One electron on the bare nuclei of C₄H₈S (SMILES CSC1CC1)

The 13 nuclei of C₄H₈S are fixed by this idealized Z-matrix, in bohr and degrees:
C1
S2 C1 3.4
C3 S2 3.3 C1 101
C4 C3 2.85 S2 120 C1 155
C5 C4 2.85 C3 60 S2 −110
H6 C1 2.05 S2 109 C3 180
H7 C1 2.05 S2 110 C3 60
H8 C1 2.05 S2 110 C3 −60
H9 C3 2.05 S2 114 C1 −60
H10 C4 2.05 C3 119 C5 105
H11 C4 2.05 C3 118 C5 −110
H12 C5 2.05 C3 118 C4 110
H13 C5 2.05 C3 119 C4 −105
One nonrelativistic electron in ℝ³ has H = −½Δ − Σ Zᵢ/rᵢ in atomic units. We enclose the deepest levels of this ion, C₄H₈S⁴⁷⁺.

Bounds are rounded outwards (lower ones down, upper ones up). Percentages come from the printed numbers.

Near a nucleus Z, the other 12 attract by Φ + U₁ + U₂ + …, where the multipole Uₗ has the angular mean square (Mₗrˡ)²/(2l+1), so M₁ is the field. Its 1s level should be near e = −Z²/2 − Φ. Distances are shown rounded, but all sums use them unrounded.
S2: Φ = 6/3.4 + 6/3.3 + 6/5.33 + 6/5.34 + 1/4.51 + 2×1/4.53 + 1/4.54 + 1/5.60 + 1/7.01 + 1/7.03 + 1/5.62 ≈ 7.357, so e ≈ −135.357. The fields, 0.55 from C3, 0.52 from C1, 0.21 from C4, 0.21 from C5 and 8 more, combine to M₁ = 1.08; M₂ = 0.231 and M₃ = 0.087.

Cutting space into disjoint balls and their exterior, with Neumann conditions, lowers every level. For a nucleus alone in a ball of radius d, the slopes of hydrogen's regular s and p solutions at Zd give floors, in units of Z²: S (d = 0.9) has its first two levels above −0.501×256 and −0.127×256; C (d = 0.7) has no level under −0.522×36; H (d = 0.6) has no level under −2.557. In S2's ball the others attract by at most Σ Z/(distance − 0.9) ≈ 6/2.5 + 6/2.4 + 6/4.43 + 6/4.44 + 1/3.61 + 2×1/3.63 + 1/3.64 + 1/4.70 + 1/6.11 + 1/6.13 + 1/4.72, which rounds up to 9.5. The exterior's potential is harmonic, so it is lowest on some ball's surface. For each ball, here are that attraction, the floors under its first two levels, and the floor under the potential on its surface.
ball | others | first | second | surface
C1 | 12.1 | −30.9 | – | −20.7
S2 | 9.5 | −137.8 | −42.1 | −27.3
C3 | 15.6 | −34.4 | – | −24.2
C4 | 12.6 | −31.4 | – | −21.2
C5 | 12.9 | −31.7 | – | −21.5
H9 (the worst H) | 14.2 | −16.8 | – | −15.9
So at most one level lies under ρ = −42.1, set by S2's second level, and the ground energy is at least −137.8, against −1152 for the united atom. The balls tried give no ρ a full hartree above the 1s levels of C, so those aren't enclosed.

With that count, Temple's lower bound lies about σ²/(−42.1 − e) under the energy of a trial function with variance σ². A plain 1s has σ² ≈ M₁²/Z² + 9M₂²/2Z⁴ + 45M₃²/Z⁶. The factor 1 + Σ Uₗ(1/(lZ²) + r/((l+1)Z)), over l ≤ L, cancels those multipoles and gains about 9M₁²/4Z⁴ + 15M₂²/2Z⁶ + 525M₃²/8Z⁸.
S2: σ² ≈ 1.08²/256 + 0.231²/14564 + 0.087²/372827 ≈ 0.0046, and with every remainder bounded it is at most 0.0047, costing 0.0047/93.3 = 5.0×10⁻⁵. Polarizing gains 4.0×10⁻⁵ + 2.4×10⁻⁸ + 1.2×10⁻¹⁰, and leaves σ² ≤ 3.8×10⁻⁶, 3.3×10⁻⁸, 1.2×10⁻⁸ for L = 1, 2, 3.

Temple's and Ritz's bounds take 0.1 s of interval arithmetic. The table has the level's enclosure without polarization, its widths before rounding as L grows, and the best enclosure.
level | near | L=0 | widths at L=1, 2, 3 | best | width/Φ
1 | S2 | [−135.356689, −135.356639] | 4×10⁻⁸, 3×10⁻¹⁰, 1×10⁻¹⁰ | [−135.356679966, −135.356679965] | 1×10⁻⁸%

To more digits S2's e is in [−135.3566396, −135.3566395], so level 1 lies between 4.03×10⁻⁵ and 4.05×10⁻⁵ below it. The balls' −137.8 was 1.8% too low.